Is there a gap in a chain that penalizes one entangled pair state?

Each site of an infinite chain has the states |0⟩, |1⟩, |2⟩, and H = Σhᵢ, where hᵢ acts on 2 consecutive sites as P₁, the projector on
P₁: |00⟩ − |11⟩ + 3|22⟩
Bound Δ, the infimum of the positive spectrum over all finite defects and domain walls between zero-energy states.

All bounds are rounded outwards (lower ones down, upper ones up). The percentage width comes from the printed bounds.

Up to period 3, the repeating patterns on which no term acts are 01, 02, 12, 012 and 021.

Upper bounds. H maps a finite defect in such patterns only to other shapes and positions of it, and any positive level among these is at least Δ (z is the Bloch phase per step, tried at ±1). A search of hundreds of defects for low levels gave these examples:
- …0101 1 1010…, …1010 0 0101…, …1010 22 1010… and …0101 22 0101… form a closed class, which travels in steps of 2. On it 11H = [[2,−1−z⁻¹,−3,−3], [−1−z,2,3,3z], [−3,3,9,0], [−3,3z⁻¹,0,9]]. At z = 1 there are 2 zero modes, and the next level is 9/11.
- …0202 2 2020…, …2020 0 0202…, …2020 11 2020… and …0202 11 0202… form a closed class, which travels in steps of 2. On it 11H = [[18,3+3z⁻¹,−3,−3], [3+3z,2,−1,−z], [−3,−1,1,0], [−3,−z⁻¹,0,1]]. At z = 1 there are 2 zero modes, and the next level is 1/11.
- …1212 21 1212… reaches more than 1000 shapes. Keeping 3, 10, 40, 200, 1000 of them, always adding the narrowest neighbour (widths up to 3, 4, 7, 27, 127), and minimizing ⟨H²⟩/⟨H⟩, which ignores zero modes, gives Δ ≤ 1.01, 0.170, 0.0870, 0.0782, 0.0782, the last at z = 1.

On 3 sites, h₁+h₂ splits the strings on which it acts into connected classes:
000 011 022 110 220 (and 1 more with this spectrum): [[2,−1,3,−1,3], [−1,1,−3,0,0], [3,−3,9,0,0], [−1,0,0,1,−3], [3,0,0,−3,9]]/11, eigenvalues 0 (×3), 10/11, 12/11
002 112 200 211 222: [[1,−1,0,0,3], [−1,1,0,0,−3], [0,0,1,−1,3], [0,0,−1,1,−3], [3,−3,3,−3,18]]/11, eigenvalues 0 (×3), 2/11, 20/11

Lower bounds. Let εₘ be the least nonzero level of m consecutive terms with open ends. Terms more than 1 apart commute, so their products are ≥ 0, and ‖h‖ ≤ 1. Squaring the block and adding its translates, as Knabe did, then gives Δ ≥ (mεₘ − 1)/(m − 1), which no length below makes positive. More flexibly, a semidefinite program makes Σᵢⱼhᵢhⱼ/(m − |i − j|) − γΣhᵢ/m + Y⊗1 − 1⊗Y ≥ 0 on the block, where Y acts on the excited states of m − 1 terms, within each class of strings that they connect. Over all translates Y cancels and only distant products are missing, so H² ≥ γH and Δ ≥ γ.
m | largest matrix | εₘ ≥ | in the class of | unknowns in Y | γ | seconds
2 | 5 | 2/11 | 002 | 1 | fails (≈ −0.64) | 0.01
3 | 15 | 0.1318 | 0000 | 9 | fails (≈ −0.060) | 0.02
4 | 29 | 0.1049 | 00002 | 72 | 0.0373 | 0.1
5 | 87 | 0.0893 | 000000 | 579 | 0.0390 | 0.3
6 | 181 | 0.0779 | 0000002 | 4681 | 0.0407 | 32

What mattered at m = 5. Each version of that inequality is limited by a worst block state (uncertified), whose products at distance 0, 1, … add up to about the best γ, in units of its energy. With Y = 0 it has 9.5, 25.1, 30.8, 25.1, 9.5% of its energy on successive terms (averaged over degenerate states), whereas Y forces equal shares.
version | products by distance | γ
Y = 0 | 1.000, −1.194, 0.100, 0.0001, ≈0 | none
no products beyond distance 1 | 1.000, −1.215 | none
full | 1.0000, −1.1023, 0.1414, ≈0, ≈0 | 0.0390

So 0.0407 ≤ Δ ≤ 0.0782, a width of 48% of the upper bound.